The lowest band of a two-dimensional electron in a reversing magnetic field

H = −∂²/∂x² + (−i∂/∂y − A(x))² + V(x) acts in the continuum plane. The field B = A′ is −2 for x < 0, 0.5 for 0 < x < 1.5 and 1 for x > 1.5, and A(0) = 0. V is −0.5 for 0 < x < 1.5, and otherwise 0. Enclose E, the bottom of the spectrum.

Bounds are rounded outwards (lower ones down, upper ones up), and the least values of G and the parabolas' minima are rounded down. Gaps come from the printed numbers.

Here A = −2x, ½x and x − 0.75 in turn. For ψ = e^(iky)f(x), the potential for f is (A − k)² + V, with lowest level E(k). The commutator of the two velocities gives H ≥ −B + V ≥ −1. Dropping the field altogether gives −0.104.

From above, take f = 21 + 8x − 4x² on −1.5 < x < 3.5, and 0 elsewhere.
x | ∫f² | ∫f′² | ∫Af² | ∫A²f²
−1.5 to 0 | 1359/5 | 312 | 4563/20 | 10287/35
0 to 1.5 | 4329/5 | 24 | 27027/80 | 95337/560
1.5 to 3.5 | 7936/15 | 992/3 | 10624/15 | 109232/105
The best k is ⟨A⟩ ≈ 0.76455, with energy 0.4000 + 0.9027 − 0.5845 − 0.2597 (the last from V), so E ≤ 0.459.

At k = 0.6, for any continuous F, expanding ∫(f′ + Ff)² ≥ 0 bounds E(k) by the least of G = F′ − F² + (A − 0.6)² + V.
x | F | G | least
below −0.5 | −0.34 + 1.4x | 1.6444 + 3.352x + 2.04x² | 0.267
−0.5 to −0.25 | −0.46 + 1.16x | 1.3084 + 3.4672x + 2.6544x² | 0.238
−0.25 to 0 | −0.55 + 0.8x | 0.8575 + 3.28x + 3.36x² | 0.247
0 to 0.25 | −0.55 + 0.68x | 0.2375 + 0.148x − 0.2124x² | 0.237
0.25 to 0.5 | −0.54 + 0.64x | 0.2084 + 0.0912x − 0.1596x² | 0.214
0.5 to 0.75 | −0.56 + 0.68x | 0.2264 + 0.1616x − 0.2124x² | 0.228
0.75 to 1 | −0.59 + 0.72x | 0.2319 + 0.2496x − 0.2684x² | 0.213
1 to 1.25 | −0.71 + 0.84x | 0.1959 + 0.5928x − 0.4556x² | 0.225
1.25 to 1.5 | −1.01 + 1.08x | −0.0801 + 1.5816x − 0.9164x² | 0.230
1.5 to 1.75 | −0.41 + 0.68x | 2.3344 − 2.1424x + 0.5376x² | 0.231
1.75 to 2 | −0.48 + 0.72x | 2.3121 − 2.0088x + 0.4816x² | 0.220
2 to 2.25 | −0.48 + 0.72x | 2.3121 − 2.0088x + 0.4816x² | 0.217
2.25 to 2.5 | −0.48 + 0.72x | 2.3121 − 2.0088x + 0.4816x² | 0.230
above 2.5 | −0.93 + 0.9x | 1.8576 − 1.026x + 0.19x² | 0.472
So E(0.6) ≥ 0.213, against an uncertified estimate of 0.297.

Outside −4 ≤ k ≤ 4.75, |A − k| ≥ 4 for 0 ≤ x ≤ 1.5. Any zero of A − k then has 2.5 magnetic lengths of uniform field on each side. Cut out with Neumann ends, that oscillator starts above 0.98|B|, and the potential is higher everywhere else, so E(k) ≥ 0.98. In between, E(k) − k² is a minimum of functions linear in k, so it's concave and lies above its chords. Fine step potentials bound E(k) at each node:
k | E(k) ≥ | parabola below E back to the last node (rounded) | its minimum
−4 | 19.441 | – | –
0 | 0.574 | k² − 0.7168k + 0.5740 | 0.574 at 0
0.5 | 0.303 | k² − 1.0420k + 0.5740 | 0.303 at 0.5
0.6 | 0.297 | k² − 1.1600k + 0.6330 | 0.296 at 0.58
1 | 0.409 | k² − 1.3200k + 0.7290 | 0.293 at 0.66
1.7 | 0.842 | k² − 2.0814k + 1.4904 | 0.407 at 1.04
2.8 | 0.997 | k² − 4.3591k + 5.3625 | 0.612 at 2.18
3.8 | 0.999 | k² − 6.5980k + 11.6314 | 0.747 at 3.30
4.75 | 0.999 | k² − 8.5500k + 19.0490 | 0.773 at 4.28
The weakest stretch, 0.6 to 1, gives E ≥ 0.293.

Finite elements at k = 0.59 give E ≤ 0.297290. Adding nodes where the bound is weakest, with each E(k) bounded to five places:
nodes | weakest k | lower | gap/max abs(B) | seconds
2 | 1.43 | −11 | 5.6 | 0.9
4 | 1.74 | −0.14 | 0.22 | 1
7 | 0.58 | 0.235 | 0.031 | 2
11 | 0.59 | 0.297214 | 3.8e-5 | 3
With 11 nodes, the parabolas stay above the unrounded upper bound outside [0.58, 0.7], so any minimizing k lies there.

At k = 0.59, ⟨x⟩ ≈ 0.81, ⟨(A − k)²⟩ ≈ 0.207 and E″ ≈ 1.5, and the regions hold 0.1522, 0.6604 and 0.1874 of the state (uncertified). The band dips at least 0.702 below the bulk Landau level 1.